Lowest energy at 2 flux quanta per cell in an oblique lattice with plane group p2

A spinless charge in the infinite plane has H = (−i∇ − A)² + V, with

V = 0.1 C₁ − 0.1 C₂
C₁ = cos x
C₂ = cos(x + y)

The coordinates are the phases bᵢ·r of the cell's reciprocal basis, so ∇² = ∂x² + 0.5∂x∂y + 1.25∂y², with energies in units of ħ²b₁²/2m. Reciprocal vectors G = (h, j) have integer entries, and |G|² = h² + 0.5hj + 1.25j². Lengths are in units of 1/b₁. The field B = curl A is uniform, and B times the cell's area is 2π × 2. Bound the bottom E₀ of the spectrum.

Bounds are rounded outwards (lower ones down, upper ones up) unless marked ≈, and the factors exp(−X/2) and √(1 − exp(−X)) below are rounded up. Percentages come from the printed numbers.

The cell's area is 4π²/√1.1875, so B ≈ 0.34687016, and without V the Landau levels are (2n + 1)B. Term by term, V ≥ v = −(0.1×1 + 0.1×1) = −0.2. Hence E₀ ≥ B + v ≥ 0.1468. By the diamagnetic inequality, E₀ is also at least its value with no field, which plane waves put above −0.0069. To mix the two, let K = (−i∇ − A)² ≥ B and write H = 0.9K + (0.1K + V). The bracket is at least the bottom of −0.1∇² + V, which plane waves put above −0.0585. So E₀ ≥ 0.9B − 0.0585 ≥ 0.2536, better than either.

Let P project on the lowest Landau level. It turns a wave exp(iG·r) into exp(−X/2) times a unitary, with X = |G|²/2B. These are the waves of V and V²:

wave | G² | sum of coefficients' sizes ≤ | X | exp(−X/2) ≤
C₁ | 1 | 1 | 1.441 | 0.487
C₂ | 2.75 | 1 | 3.964 | 0.138
C₃ = cos y | 1.25 | 1 | 1.80 | 0.407
C₄ = cos 2x | 4 | 1 | 5.77 | 0.056
C₅ = cos(2x + y) | 6.25 | 1 | 9.01 | 0.012
C₆ = cos(2x + 2y) | 11 | 1 | 15.9 | 0.001

So ‖PVP‖ ≤ 0.1×0.487 + 0.1×0.138 = 0.0625. Each wave leaks out of the level with amplitude √(1 − exp(−X)), so the squared coupling to higher levels is at most (0.1×0.874 + 0.1×0.991)² ≤ 0.0348. It's also at most ‖PV²P‖, and
V² = 0.01 − 0.01 C₃ + 0.005 C₄ − 0.01 C₅ + 0.005 C₆
makes that at most 0.01 + 0.01×0.407 + 0.005×0.056 + 0.01×0.012 + 0.005×0.001 ≤ 0.0145. The two blocks of H are at least B − 0.0625 ≥ 0.28437 and 3B + v ≥ 0.84061. The 2×2 matrix with that diagonal and squared coupling 0.0145 gives E₀ ≥ 0.2594, the best so far. From above, the level's Gaussian state damps each wave by exp(−X). Centred at (1, 1)π, where C₁ ≈ −1.000 and C₂ ≈ 1.000, it gives E₀ ≤ 0.3214.

The unitaries for (1, 0) and (0, 1) commute up to exp(±2πi × 1/2), so they reduce to 2×2 clock and shift matrices, times phases exp(iθ₁) and exp(iθ₂). Now let P keep N levels. At each θ, Ritz's method gives an upper bound. Any E < (2N + 1)B + v is a lower one if no eigenvalue falls below it on subtracting [PV²P − (PVP)²]/[(2N + 1)B + v − E] (Schur). The best state's energy is stationary in θ, so a grid of half-spacing δ misses it by at most ½Σ|V(G)|(|h| + |j|)²δ² ≈ 0.250δ², an allowance that the lower bounds include.

N | (2N + 1)B + v | E₀ ≥ | E₀ ≤ | width/(B − E₀) | allowance for θ | time
1 | 0.84 | 0.2817 | 0.2964 | 27% | 0.00021 | 0.2 s
2 | 1.53 | 0.2899 | 0.2964 | 12% | 2.4×10⁻⁵ | 0.4 s
4 | 2.92 | 0.2920 | 0.2936 | 2.9% | 2.4×10⁻⁵ | 0.4 s
8 | 5.70 | 0.292330 | 0.292410 | 0.15% | 2.6×10⁻⁶ | 0.6 s
32 | 22.35 | 0.2923363 | 0.2923390 | 0.0050% | 2.6×10⁻⁶ | 2.8 s

So 0.2923363 ≤ E₀ ≤ 0.2923390, and the lattice lowers the energy by between 0.0545311 and 0.0545339. The lowest level's upper bound alone finds 93% of the proved 0.0545311. At other fields:

flux quanta | B | E₀ | B − E₀
0 | 0 | [−0.0069, −0.0068] | [0.0068, 0.0069]
1 | 0.17344 | [0.1421, 0.1423] | [0.0311, 0.0314]
2 | 0.34687016 | [0.2923363, 0.2923390] | [0.0545311, 0.0545339]
4 | 0.69374 | [0.6116, 0.6118] | [0.0819, 0.0822]